Temple and Lehmann bounds for a three-quarter-power potential for bottom–charm mesons in the s wave

In the continuum in three dimensions, H = −0.4∇² + V(r), in GeV and GeV⁻¹, for a reduced mass of 1.25, with V(r) = −0.6/r^(3/4) + 0.3r^(3/4). Bound the lowest level E with ℓ = 0, using N-term polynomials in r times r e^(−0.9r) or in r² times r e^(−0.3r²) as reduced radial functions. Errors are relative to the kinetic energy.

Bounds are rounded outwards (lower ones down, upper ones up), and Temple's parameter ρ is rounded down. Errors and the gap come from the printed numbers.

Temple's bound, E ≥ ⟨H⟩ − σ²/(ρ − ⟨H⟩) with σ² = ⟨H²⟩ − ⟨H⟩², follows from (H − E)(H − ρ) ≥ 0. It needs a ρ above ⟨H⟩ and no higher than the rest of this sector's spectrum. Interval arithmetic shows V ≥ 0.8715 − 1.456/r. That Coulomb potential, a constant plus 0.4[−b/r] with b = 3.64, adds 0.4[−b²/(2n + 2)²] to that constant for n nodes. It therefore has its second level at 0.8715 + 0.4[−(3.64/4)²] ≈ 0.5403, so take ρ = 0.54. For reference, node counting gives 0.20412405 < E < 0.20412406, with a kinetic energy near 0.352. The tables give the N-term Ritz upper bound, that state's variance and Temple bound, and Lehmann's lower bound. Brackets give errors from the middle of the node count's interval.

For u = r e^(−0.9r), Hu/u = 0.72/r − 0.6/r^(3/4) − 0.324 + 0.3r^(3/4). ⟨1/r⟩ = 0.9, ⟨1/r^(3/4)⟩ ≈ 0.8803502 and ⟨r^(3/4)⟩ ≈ 1.423087, so ⟨H⟩ ≈ 0.222716. The square is 0.5184/r² − 0.864/r^(7/4) + 0.36/r^(3/2) − 0.46656/r + 0.3888/r^(3/4) + 0.432/r^(1/4) − 0.255024 − 0.1944r^(3/4) + 0.09r^(3/2), so ⟨H²⟩ ≈ 0.839808 − 1.095297 + 0.385235 − 0.419904 + 0.342280 + 0.402397 − 0.255024 − 0.276648 + 0.216744 ≈ 0.13959 and σ² ≈ 0.08999. Temple subtracts 0.08999/0.3173 ≈ 0.2836.
With u normalized and ru added, the matrices of 1, H and H² are S ≈ [[1, 1.66667], [1.66667, 3.7037]], H ≈ [[0.222716, 0.409167], [0.409167, 1.55496]] and G ≈ [[0.139593, −0.0110388], [−0.0110388, 1.23067]]. From the unrounded entries, Ritz's equation is λ² − 1.09723λ + 0.193210 ≈ 0. Lehmann's bound, the best Temple bound in the span, is the root below ρ of det(G − ρH − λ(H − ρS)), here λ² − 3.61421λ + 0.463950 ≈ 0.
N | Ritz | its σ² | its Temple bound | Lehmann
1 | 0.223 (5.4%) | 0.0900 | −0.061 (75%) | −0.061 (75%)
2 | 0.221 (4.8%) | 0.1275 | −0.179 (109%) | 0.133 (20%)
3 | 0.2087 (1.3%) | 0.0299 | 0.118 (24%) | 0.188 (4.6%)
4 | 0.20444 (0.090%) | 0.00208 | 0.1982 (1.7%) | 0.2017 (0.69%)
6 | 0.204143 (0.0054%) | 0.000370 | 0.2030 (0.32%) | 0.2031 (0.29%)
8 | 0.2041264 (0.00067%) | 0.000726 | 0.2019 (0.63%) | 0.20317 (0.27%)
At N = 8 (0.2 s), the Ritz state's innermost 1% of probability carries 99% of σ², and its outermost 1% carries under 1%. The node count's ρ = 0.764 would take Lehmann's bound to 0.20396 (0.047%).

For u = r e^(−0.3r²), Hu/u = −0.6/r^(3/4) + 0.72 + 0.3r^(3/4) − 0.144r². ⟨1/r^(3/4)⟩ ≈ 0.877393, ⟨r^(3/4)⟩ ≈ 1.30300 and ⟨r²⟩ = 5/2 = 2.5, so ⟨H⟩ ≈ 0.224464. The square is 0.36/r^(3/2) − 0.864/r^(3/4) + 0.1584 + 0.432r^(3/4) + 0.1728r^(5/4) + 0.09r^(3/2) − 0.20736r² − 0.0864r^(11/4) + 0.020736r⁴, so ⟨H²⟩ ≈ 0.339355 − 0.758067 + 0.158400 + 0.562896 + 0.284275 + 0.168778 − 0.518400 − 0.351810 + 0.216000 ≈ 0.101427 and σ² ≈ 0.05104. Temple subtracts 0.05104/0.3155 ≈ 0.1618.
Adding r²u gives S ≈ [[1, 2.5], [2.5, 10.4167]], H ≈ [[0.224464, 0.534495], [0.534495, 5.10746]] and G ≈ [[0.101427, 0.186238], [0.186238, 4.31763]]. From the unrounded entries, Ritz's equation is λ² − 1.14556λ + 0.206582 ≈ 0. Lehmann's is λ² − 1.29323λ + 0.0823891 ≈ 0.
N | Ritz | its σ² | its Temple bound | Lehmann
1 | 0.225 (5.9%) | 0.05104 | 0.062 (40%) | 0.062 (40%)
2 | 0.225 (5.9%) | 0.0502 | 0.065 (40%) | 0.067 (39%)
3 | 0.2095 (1.5%) | 0.03225 | 0.111 (26%) | 0.126 (22%)
4 | 0.2088 (1.3%) | 0.0308 | 0.115 (25%) | 0.127 (22%)
6 | 0.2063 (0.62%) | 0.02375 | 0.135 (20%) | 0.144 (17%)
8 | 0.2055 (0.39%) | 0.0197 | 0.146 (17%) | 0.153 (15%)
At N = 8 (0.2 s), the Ritz state's innermost 1% of probability carries 74% of σ², and its outermost 1% carries 2%.

With ρ = 0.54, the tables give at best 0.20317 ≤ E ≤ 0.2041264, a gap of 0.27%.